Random springs in a harmonic face-centred cubic lattice: the zero-point energy

Atoms of mass 1 on the infinite face-centred cubic lattice have one displacement x each. A site has 12 neighbours. A bond costs ½K(x_i − x_j)², with K = 1. Independently, with probability 3/4, each bond has its stiffness multiplied by 9.
Bound the quantum ground-state energy per atom, e, with ħ = 1.

Bounds and ranges, including those in percent, are rounded outwards (lower ends down, upper ends up). Gaps and other percentages come from the printed bounds.

Let ξ = 1 or 9 be the factor on a bond's stiffness, so that ξ_k = ⟨ξᵏ⟩ = 7, 61, 547, 4921. With D the force-constant matrix in mass-weighted coordinates, e = ½ tr √D per atom. This is 1.7066 to 1.7067 if every ξ = 1, and 5.1198 to 5.1199 if every ξ = 9. It is jointly concave in the ξ's and, as a trace norm, jointly convex in their square roots. By Jensen's inequality, the uniform crystal with ξ = 7 gives e ≤ 4.516, and that with ξ = 25/4 = ⟨√ξ⟩² gives e ≥ 4.266. The latter is also the energy of two pure domains, up to rounding.

At most μ₀ = 1 mode per atom can have ω > 0. The moments μ_k = tr Dᵏ per atom are sums over closed walks on the springs. Staying on one has the weight K(1/m_i + 1/m_j), and stepping to another at the same atom ±K/m. Using one bond j times brings a factor ξ_j:
μ₁ = 12ξ₁ = 84
μ₂ = 24ξ₂ + 132ξ₁² = 7932
μ₃ = 48ξ₃ + 792ξ₁ξ₂ + 1272ξ₁³ = 800736
μ₄ = 96ξ₄ + 2112ξ₁ξ₃ + 1188ξ₂² + 15720ξ₁²ξ₂ + 10224ξ₁⁴ = 84514716

Now 2e sums ω over the modes, and μ_k sums ω²ᵏ. By Hölder's inequality, e ≤ ½√(μ₀μ₁) ≤ 4.5826 and e ≥ ½√(μ₁³/μ₂) ≥ 4.3221. Polynomials that are nonnegative for ω ≥ 0 and have no odd power beyond ω, summed over the modes, do better:
(ω − 7)²(ω − 10)²(ω² + 34ω + 359) = ω⁶ − 368ω⁴ + 77991ω² − 687820ω + 1759100 ≥ 0, so 1375640e ≤ 1759100μ₀ + 77991μ₁ − 368μ₂ + μ₃, or e ≤ 4.5013.
ω(ω − 8)²(ω − 11)²(449ω³ + 17062ω² + 233369ω + 1207184) = 449ω⁸ − 173874ω⁶ + 25867889ω⁴ − 2229613760ω² + 9348432896ω ≥ 0, so 18696865792e ≥ 2229613760μ₁ − 25867889μ₂ + 173874μ₃ − 449μ₄, or e ≥ 4.4597.

Such polynomials with n double roots need the moments up to μ_2n, and the best roots are Gauss nodes. The moments are exact, from an expansion in the fluctuations of ξ with the listed number of terms.
n | μ_2n/μ_(2n−1) | terms | e ≥ | e ≤ | gap/upper bound | seconds from n − 1 to n
2 | 106 | 877 | 4.462 | 4.501 | 0.87% | 0.006
3 | 112 | 21265 | 4.4822 | 4.4933 | 0.25% | 0.07
4 | 116 | 498370 | 4.4873 | 4.4917 | 0.098% | 3
In all, 4.4873 ≤ e ≤ 4.4917.

The random mixture lies 5.1% to 5.3% above two pure domains. At other probabilities, with n = 3:
probability | μ₁ | μ₂ | e ≥ | e ≤ | excess over domains
0.1 | 21.6 | 643.68 | 2.2000 | 2.2206 | 7.4% to 8.5%
0.25 | 36 | 1692 | 2.8554 | 2.8775 | 11.5% to 12.5%
0.5 | 60 | 4284 | 3.7503 | 3.7655 | 9.8% to 10.4%
0.9 | 98.4 | 10627.68 | 4.8705 | 4.8799 | 1.9% to 2.2%